The anatomy of a DQG certificate for the butadiynyl radical (HCCCC) with C2–C3 at 2.3 Å, (11e, 11o)

The model geometry is planar Cs, with these bond lengths in Å: C1–C2 1.23; C2–C3 1.34; C3–C4 1.28; C1–H 1.07. Angles: C2–C1–H 180°, C1–C2–C3 180°, C4–C3–C2 168°. From there C2–C3 is set to 2.3 Å, the pieces moving rigidly. H is the Coulomb Hamiltonian of 11 electrons in the 11 natural orbitals of a ²A′ CASSCF/cc-pVDZ solution, with 7 inner orbitals (7 a′) kept full. This finite model is defined by its integrals in double precision, and its lower bounds say nothing about the continuum.

Orbitals (Cs labels; main atomic weights):
1 (a″): π(C1–C2); C2 2p 50%, C1 2p 49%
2 (a′): in-plane π(C1–C2); C2 2p 50%, C1 2p 49%
3 (a″): π(C3–C4); C3 2p 50%, C4 2p 49%
4 (a′): in-plane π(C3–C4); C4 2p 45%, C3 2p 41%
5 (a′): σ(C2–C3); C3 2p 31%, C2 2p 26%, C3 2s 20%
6 (a′): on C4; C4 2p 51%, C4 2s 30%
7 (a′): σ*(C2–C3); C3 2p 26%, C2 2p 23%, C3 2s 20%
8 (a″): π*(C3–C4); C4 2p 50%, C3 2p 48%
9 (a′): in-plane π*(C3–C4); C3 2p 48%, C4 2p 46%
10 (a″): π*(C1–C2); C2 2p 49%, C1 2p 49%
11 (a′): in-plane π*(C1–C2); C2 2p 49%, C1 2p 48%

The determinant Φ with occupations |22222100000⟩ and unpaired spins up lies at −151.5677 hartree. E is H's lowest doublet eigenvalue, in millihartree (mEh) from there, and −E will be called the correlation energy. Which spin and symmetry blocks of the D, Q and G conditions carry the lower bound, and which squares hold its slack?

Energy bounds are rounded outwards (lower ones down, upper ones up). The gaps and percentages that follow come from the printed numbers, except the channels' shares in Φ and Ψ, which are rounded to add up to 100%.

⟨H⟩ is linear in the one- and two-electron density matrices (the moments), so its minimum under conditions that every state obeys is a lower bound, here certified in interval arithmetic. The minimizing moments are called the optimum. With annihilators a, occupations n = a†a and their total N, ⟨B†B⟩ ≥ 0 for any linear combination B of monomials aa (D), a†a† (Q) or a†a (G). The moments are averaged over the doublet (Φ's and Ψ's below, too), and obey the sum rules ⟨S²⟩ = 3/4 and ⟨X(N − 11)⟩ = 0 for X = 1 or a†a. So the 11 electrons form 35/2 singlet and 75/2 triplet pairs, as do the 11 holes. The singlet operators are P(p,q) = (a_p↑a_q↓ + a_q↑a_p↓)/√2, P(p,p) = a_p↑a_p↓ and C(p,q) = (a†_p↑a_q↑ + a†_p↓a_q↓)/√2, and the triplets are represented by R(p,q) = a_p↑a_q↑ and M(p,q) = a†_p↑a_q↓. Each condition thus splits into a singlet and a triplet channel, which are matrices with a row for each operator.

Full CI (52,352 ²A′ functions) gives a state Ψ with the leading weights |22222100000⟩ 0.696, |22220120000⟩ 0.043, |22221110000⟩ 0.020, |22022102000⟩ 0.017, |11222100011⟩ 0.016, |02222100020⟩ 0.013 and occupations 1.922, 1.922, 1.888, 1.857, 1.786, 1.017, 0.234, 0.114, 0.105, 0.077, 0.077. Another doublet lies only about 25 mEh higher, so an optimum may resemble a mixture of states more than Ψ. Ψ proves E ≤ −270.6 and is numerically exact, so a lower bound's gap to that is its own slack. DQG gives E ≥ −344.8 in 3.5 s, a gap of 74.2 mEh, or 27% of the correlation energy.

The multipliers found write H − L = Σ w B†B, with L the bound and w ≥ 0 in mEh, up to the sum rules and the spin average. So in Φ the squares add up to −L = 344.8 mEh. These are the largest, with the leading terms of each normalized B (all such details are uncertified).
block | terms of B that annihilate Φ | its other terms | w | ⟨B†B⟩ in Φ | product
G singlet A′ | 0.38 C(1,10) − 0.38 C(2,11) + 0.38 C(3,8) + … | −0.25 C(5,5) + 0.16 C(8,3) + 0.16 C(6,6) − 0.14 C(9,4) + 0.13 C(10,1) + … | 886 | 0.11 | 97.5
G singlet A′ | 0.49 C(1,10) − 0.48 C(2,11) − 0.36 C(3,8) + … | −0.17 C(6,6) − 0.16 C(7,5) + 0.16 C(10,1) − 0.16 C(11,2) − 0.14 C(8,3) + … | 728 | 0.12 | 87.4
G singlet A′ | 0.33 C(10,10) + 0.33 C(11,11) − 0.28 C(8,8) + … | 0.31 C(2,2) + 0.30 C(1,1) − 0.26 C(4,4) − 0.26 C(3,3) − 0.24 C(6,6) + … | 1592 | 0.023 | 36.6
G triplet A′ | 0.47 M(2,11) − 0.47 M(1,10) + 0.43 M(5,7) + … | −0.18 M(7,5) − 0.13 M(6,6) − 0.12 M(11,2) + 0.12 M(10,1) + 0.09 M(7,6) + … | 178 | 0.092 | 16.4
That is 69% of the sum.

In Ψ they add up to the gap, and the bound would be exact if every B annihilated Ψ. These are the largest there.
block | terms of B that annihilate Φ | its other terms | w | ⟨B†B⟩ in Ψ | product
G triplet A′ | 0.58 M(8,8) + 0.56 M(9,9) + 0.29 M(7,7) + … | −0.07 M(6,5) − 0.07 M(6,6) − 0.04 M(6,4) + 0.04 M(9,4) − 0.04 M(8,3) + … | 275 | 0.023 | 6.33
G singlet A′ | 0.38 C(1,10) − 0.38 C(2,11) + 0.38 C(3,8) + … | −0.25 C(5,5) + 0.16 C(8,3) + 0.16 C(6,6) − 0.14 C(9,4) + 0.13 C(10,1) + … | 886 | 0.0055 | 4.87
G singlet A″ | 0.41 C(8,9) − 0.37 C(9,8) − 0.35 C(7,8) + … | −0.13 C(6,3) + 0.07 C(7,3) + 0.05 C(8,5) + 0.04 C(7,1) − 0.04 C(6,1) + … | 160 | 0.024 | 3.84
G singlet A′ | 0.49 C(1,10) − 0.48 C(2,11) − 0.36 C(3,8) + … | −0.17 C(6,6) − 0.16 C(7,5) + 0.16 C(10,1) − 0.16 C(11,2) − 0.14 C(8,3) + … | 728 | 0.0051 | 3.71
That is 25% of the sum.

Each channel's share of those two sums, over all its squares before rounding, and the bound without it:
channel | rows | in Φ | in Ψ | E ≥ without it | factor on the gap
D singlet | 66 | 9% | 8% | −361.3 | ×1.22
D triplet | 55 | < 1% | 11% | −356.3 | ×1.15
Q singlet | 66 | 10% | 10% | −371.0 | ×1.35
Q triplet | 55 | < 1% | 2% | −345.6 | ×1.01
G singlet | 121 | 71% | 50% | −4823 | ×61.4
G triplet | 121 | 10% | 19% | −366.6 | ×1.29

Without the G singlet, the optimum violates G, for example on orbitals 5 [σ(C2–C3)], 6 [on C4] and 7 [σ*(C2–C3)]. Take B₁ = a†₆↑a₇↑ and B₂ = a†₆↑a₅↑.
rounded mean of | Ψ | optimum
B₁†B₁ = (1−n₆↑)n₇↑ = n₇↑ − n₆↑n₇↑ | 0.063 | −0.083
B₂†B₂ = n₅↑(1−n₆↑) = n₅↑ − n₅↑n₆↑ | 0.448 | −0.097
B₁†B₂ = (1 − n₆↑)a†₇↑a₅↑ | −0.037 | −0.234
The last column's −0.097 for B₂ is already impossible, and the cross term makes it worse. For B = B₁ + B₂, ⟨B†B⟩ = −0.083 − 0.097 − 2×0.234 = −0.648, against 0.437 in Ψ.

Without the Q singlet, the optimum violates Q, for example on orbital 6 [on C4]. For B = a†₆↑a†₆↓, B†B = (1−n₆↑)(1−n₆↓) = 1 − n₆↑ − n₆↓ + n₆↑n₆↓ has the mean 0.015 in Ψ, but −0.073 in that optimum.

Without the G triplet, the optimum violates G, for example on orbitals 5 [σ(C2–C3)] and 6 [on C4]. Take B₁ = a†₅↑a₆↓ and B₂ = a†₅↑a₅↓.
rounded mean of | Ψ | optimum
B₁†B₁ = (1−n₅↑)n₆↓ = n₆↓ − n₅↑n₆↓ | 0.054 | 0.015
B₂†B₂ = (1−n₅↑)n₅↓ = n₅↓ − n₅↑n₅↓ | 0.039 | 0.000
B₁†B₂ = (1 − n₅↑)a†₆↓a₅↓ | 0.016 | 0.021
In the last column B₂ has a mean square of about zero, which by Cauchy–Schwarz leaves no room for such a cross term. For B = B₁ − B₂, ⟨B†B⟩ = 0.015 + 0.000 − 2×0.021 = −0.027, against 0.061 in Ψ.

Without the D singlet, the optimum violates D, for example on orbitals 4 [in-plane π(C3–C4)], 6 [on C4] and 9 [in-plane π*(C3–C4)]. Take B₁ = a₄↓a₄↑, B₂ = a₆↓a₆↑ and B₃ = a₉↓a₉↑.
rounded mean of | Ψ | optimum
B₁†B₁ = n₄↑n₄↓ | 0.902 | 0.768
B₂†B₂ = n₆↑n₆↓ | 0.032 | 0.365
B₃†B₃ = n₉↑n₉↓ | 0.023 | 0.031
B₁†B₂ = a†₄↑a†₄↓a₆↓a₆↑ | −0.003 | 0.025
B₁†B₃ = a†₄↑a†₄↓a₉↓a₉↑ | −0.131 | −0.168
B₂†B₃ = a†₆↑a†₆↓a₉↓a₉↑ | −0.001 | −0.080
For B = B₁ + B₂ + 4B₃, the last column gives ⟨B†B⟩ = 0.768 + 0.365 + 16×0.031 + 2×0.025 − 8×0.168 − 8×0.080 = −0.305, against 0.240 in Ψ.

Without the D triplet, the optimum violates D, for example on orbitals 3 [π(C3–C4)] and 8 [π*(C3–C4)]. For B = a₈↑a₃↑, B†B = n₃↑n₈↑ has the mean 0.014 in Ψ, but −0.010 in that optimum.

Dropping a single symmetry block of G gives these lower bounds, and factors on the gap.
symmetry | rows | singlet | triplet
A′ | 65 | −4821 (×61.3) | −366.5 (×1.29)
A″ | 56 | −365.8 (×1.28) | −346.0 (×1.02)